Ising network of six spins with a mode that stretches one bond and shortens another

With Pauli matrices X, Y, Z, and no cut-off on the quanta, whose energy is the unit,
H = h + a†a + gV(a + a†), g = 0.6,
h = X₁ + X₂ + X₃ + X₄ + X₅ + X₆ + 0.25(Z₁Z₂ + Z₂Z₃ + Z₂Z₄ + Z₂Z₅ + Z₂Z₆ + Z₃Z₄ + Z₄Z₅ + Z₄Z₆),
V = Z₂Z₄ − Z₄Z₅.
Enclose the lowest energy E.

Bounds are rounded outwards (lower ones down, upper ones up). Gaps come from the printed numbers.

h has the lowest level −6.112. With |A|² = A†A, dropping |a + gV|² leaves h − 0.36V² ≥ −7.037, where
V² = 2 − 2Z₂Z₅.
The bound ignores the commutators
C = [h, V] = −2i(Y₂Z₄ + Z₂Y₄ − Y₄Z₅ − Z₄Y₅),
D = [V, C] = −4(X₂ + X₅) − 8X₄ + 8Z₂X₄Z₅,
C†C = 16 + 8(X₂X₄ − Y₂Y₅ − Z₂Z₅ + X₄X₅).

Eigenstates have ⟨[H, Va]⟩ = ⟨(C − V)a − gV²⟩ = 0. Adding cg times this and its adjoint turns the square into |a + g(1 − c)V − gcC|², and leaves h − g²[(1 + c²)V² − c(1 − c)D + c²C†C]. Its lowest level, a lower bound on E for any c, is at least −6.754 at c = 0.05, −6.566 at 0.1, −6.475 at 0.15, −6.480 at 0.2 and −6.579 at 0.25 (near the best of eleven values tried, 30 ms in all). For c = 0.15 the operator is
h − 0.3681V² + 0.0459D − 0.0081C†C = −0.8658 + X₁ + X₃ + X₆ + 0.8164(X₂ + X₅) + 0.6328X₄ + 0.25(Z₁Z₂ + Z₂Z₃ + Z₂Z₄ + Z₂Z₆ + Z₃Z₄ + Z₄Z₅ + Z₄Z₆) − 0.0648(X₂X₄ − Y₂Y₅ + X₄X₅) + 1.051Z₂Z₅ + 0.3672Z₂X₄Z₅.

The adiabatic bound works with the coordinate q = (a + a†)/2 instead. The zero-point energy of an oscillator of frequency κ gives a†a ≥ (1 − κ²)q² − (1 − κ)/2, and what is left can be minimized at each q. The lowest level of h + 1.2qV is concave in q, so it lies above its chords, and its slope is at most 2.4 in size. At q = −1.4, −1.2, …, 1.4 it is at least −7.678, −7.317, −6.988, −6.698, −6.459, −6.277, −6.161, −6.113, −6.134, −6.225, −6.38, −6.596, −6.863, −7.174, −7.519. With κ = 0.4 the worst piece is −5.742 + 1.195q + 0.84q² − 0.3, at q ≈ −0.711, so E ≥ −6.468. A finer and wider grid gives −6.461 at κ = 0.4, and a coherent state at q = −0.25 gives E ≤ −6.120.

Ritz gives −6.283 with 1 quantum, −6.325 with 2, −6.3423 with 4 and −6.3434278 with 8. From below, E ≥ x if every 64×64 pivot Fₙ = h + n − x − (n + 1)g²VFₙ₊₁⁻¹V is positive, where a completed square shows Fₙ ≥ n/2 for large n. With that and Ritz at 20 quanta, E is in [−6.3434286, −6.3434285] (0.1 s). Relative to the shift from h's level (≈ 0.231) the gaps are 300% (square), 57% (commutator) and 51% (adiabatic).

uncertified means | h | V² | D | C†C
lowest level at c = 0 | −6.00 | 2.87 | 18.39 | 30.12
at c = 0.15 | −6.06 | 2.67 | 17.71 | 30.63
Ritz state, with ⟨a†a⟩ ≈ 0.16 | −5.85 | 2.57 | 15.17 | 31.03

As g varies, with the lower bounds on the left:
g | square | commutator (c) | adiabatic (κ) | E | coherent state
0.15 | −6.163 | −6.133 (0.15) | −6.136 (0.96) | [−6.124, −6.123] | −6.112
0.3 | −6.321 | −6.194 (0.15) | −6.192 (0.85) | [−6.158, −6.157] | −6.112
0.45 | −6.604 | −6.303 (0.15) | −6.284 (0.7) | [−6.224, −6.223] | −6.113
0.6 | −7.037 | −6.475 (0.15) | −6.461 (0.4) | [−6.344, −6.343] | −6.120
0.9 | −8.456 | −7.368 (0.1) | −7.667 (0.1) | [−7.242, −7.241] | −7.186
1.2 | −10.699 | −9.606 (0.05) | −9.996 (0.05) | [−9.520, −9.519] | −9.504